The three lowest ²D levels of Si¹¹⁺, by Lehmann's method

Si¹¹⁺ has three electrons around a clamped point nucleus of charge Z = 14. In the continuum, H = Σᵢ(pᵢ²/2 − 14/rᵢ) + Σᵢ<ⱼ 1/rᵢⱼ hartree. The sector ²D has spin 1/2, L = 2 and even parity, with multiplets at E₁ ≤ E₂ ≤ …. Enclose E₁, E₂ and E₃.

Bounds and ranges are rounded outwards (lower ends down, upper ends up), with c and η rounded up. Gaps and the last table's ranges come from the printed numbers.

For a large nuclear charge Z, first-order perturbation theory gives:
order as Z → ∞ | configuration | energy | at Z = 14
1 | 1s²3d | −(19/18)Z² + 0.8468Z | −195.03
2 | 1s²4d | −(33/32)Z² + 0.7498Z | −191.63
3 | 1s²5d | −(51/50)Z² + 0.7049Z | −190.05
4 | 1s²6d | −(73/72)Z² + 0.6805Z | −189.20

Lehmann's method needs a proved count of the ²D levels below some ρ. Bazley's inequality 1/r₁₂ ≥ P(P r₁₂ P)⁻¹P gives solvable Hamiltonians below H, where P projects on pairs from a set of hydrogenic and compact Slater-type orbitals. All omitted orbitals of each l are lowered to the first of them (marked ≥) and feel no repulsion, so the lowest state that uses one is infinitely degenerate, and caps every bound.
orbitals | states | cap (core + omitted orbitals) | E₁ ≥ | E₂ ≥ | E₃ ≥ | E₄ ≥
no repulsion | – | – | −206.889 | −202.125 | −199.92 | −198.723
1s, 3d–6d | 128 | ¹S + ≥7d at −191.600 | −197.733 | −194.203 | −192.561 | −191.663
1s, 3d–6d + 2 compact | 170 | ¹S + ≥7d at −190.055 | −196.189 | −192.658 | −191.016 | −190.118
1s, 3d–7d + 5 compact | 608 | ¹S + ≥8d at −189.241 | −195.830 | −192.300 | −190.659 | −189.764
1s, 3d–7d + 25 compact | 9958 | ¹S + ≥8d at −189.049 | −195.562 | −192.060 | −190.440 | −189.559
1s, 3d–10d + 25 compact | 14594 | ¹S + ≥11d at −188.327 | −195.557 | −192.051 | −190.428 | −189.544

From above, 500 Gaussians exp(−Σ aᵢⱼ rᵢ·rⱼ) times (uₓ + iu_y)(vₓ + iv_y), with u and v linear in the rᵢ, projected on ²D, give E₁ ≤ −195.411195, E₂ ≤ −191.90922 and E₃ ≤ −190.2882. E₁ and E₂ are at least 3.3 apart; E₂ and E₃ are at least 1.4 apart; E₃ and E₄ are at least 0.74 apart. So exactly three levels lie below ρ = −189.544.

If (H − x)(H − ρ)/(H + c) is negative on a j-dimensional trial space, with H + c > 0, at least j levels lie between x and ρ. For normalized Ritz vectors ψᵢ with values Uᵢ, the inverse is needed only on Rᵢ = (H − Uᵢ)ψᵢ, and only from above (Goerisch). Split H into kinetic and potential energy, T + V. In this sector H ≥ −195.557, so a dilation gives 0.85T + V ≥ −195.557/0.85. Hence H + c ≥ 0.15(T + 40) for c = 236.1 ≥ 0.15 × 40 + 195.557/0.85. Heat kernels then give a matrix η ≥ ⟨Rᵢ,(T + 40)⁻¹Rⱼ⟩. As (ρ + c)/0.15 ≤ 311, level i loses about 311ηᵢᵢ/(ρ − Uᵢ) while that is well below the spacings. Otherwise a higher vector's loss can drag down the levels beneath it. The proved bounds solve the whole 3×3 problem, in ball arithmetic.
20 Gaussians (1.7 s):
  U₁ = −195.141, ‖R₁‖² = 6700, η₁₁ = 0.243, proved E₁ ≥ −224.3
  U₂ = −191.673, ‖R₂‖² = 6650, η₂₂ = 0.235, proved E₂ ≥ −211.1
  U₃ = −190.074, ‖R₃‖² = 6630, η₃₃ = 0.226, proved E₃ ≥ −205.1
60 Gaussians (5.1 s):
  U₁ = −195.402, ‖R₁‖² = 1950, η₁₁ = 0.00995, proved E₁ ≥ −196.005
  U₂ = −191.898, ‖R₂‖² = 1920, η₂₂ = 0.00987, proved E₂ ≥ −194.15
  U₃ = −190.276, ‖R₃‖² = 1890, η₃₃ = 0.00947, proved E₃ ≥ −192.88
200 Gaussians (29 s):
  U₁ = −195.41109, ‖R₁‖² = 369, loss ≈ 311 × 1.30×10⁻⁴/5.87 = 0.0069, proved E₁ ≥ −195.41796
  U₂ = −191.9091, ‖R₂‖² = 363, loss ≈ 311 × 1.14×10⁻⁴/2.37 = 0.015, proved E₂ ≥ −191.9241
  U₃ = −190.2881, ‖R₃‖² = 358, loss ≈ 311 × 1.47×10⁻⁴/0.744 = 0.061, proved E₃ ≥ −190.3493
500 Gaussians (140 s):
  U₁ = −195.411195, ‖R₁‖² = 63.3, loss ≈ 311 × 1.78×10⁻⁵/5.87 = 9.4×10⁻⁴, proved E₁ ≥ −195.412133
  U₂ = −191.90922, ‖R₂‖² = 66.0, loss ≈ 311 × 2.14×10⁻⁵/2.37 = 0.0028, proved E₂ ≥ −191.91204
  U₃ = −190.2882, ‖R₃‖² = 68.4, loss ≈ 311 × 2.79×10⁻⁵/0.744 = 0.012, proved E₃ ≥ −190.2999

Lower bounds with 500 Gaussians, and gaps relative to binding energies of about 8.00, 4.50 and 2.88:
method | E₁ | E₂ | E₃
comparison Hamiltonian | −195.557 (1.8%) | −192.051 (3.2%) | −190.428 (4.9%)
Lehmann without the weight 1/(H + c) | −282.3 (1100%) | −219.9 (622%) | −206.2 (552%)
one vector, ρ = the next comparison level | −195.41274 (0.019%) | −191.91362 (0.098%) | −190.2999 (0.41%)
one vector, ρ = the bound just proved for the level above | −195.41269 (0.019%) | −191.91328 (0.090%) | −190.2999 (0.41%)
all three vectors together | −195.412133 (0.012%) | −191.91204 (0.063%) | −190.2999 (0.41%)
For E₁, moving ρ from −192.051 to −189.544 by including the higher vectors narrows the gap by a factor of 1.6.

The ²D continuum starts at the lowest ¹S level of Si¹²⁺, which a separate calculation puts in [−187.40707, −187.40704]. The best enclosures follow, with each binding energy also written as 72/ν². The last two columns are the trial states', and uncertified.
i | Eᵢ | Eᵢ − E₁ | binding | ν | ⟨Σrᵢ⟩ | repulsion
1 | [−195.412133, −195.411195] | 0 | [8.00412, 8.00510] | [2.99904, 2.99923] | 1.09 | 11.10
2 | [−191.91204, −191.90922] | [3.4991, 3.5030] | [4.5021, 4.5050] | [3.9977, 3.9991] | 1.97 | 9.935
3 | [−190.2999, −190.2882] | [5.111, 5.124] | [2.881, 2.893] | [4.988, 5.000] | 3.09 | 9.396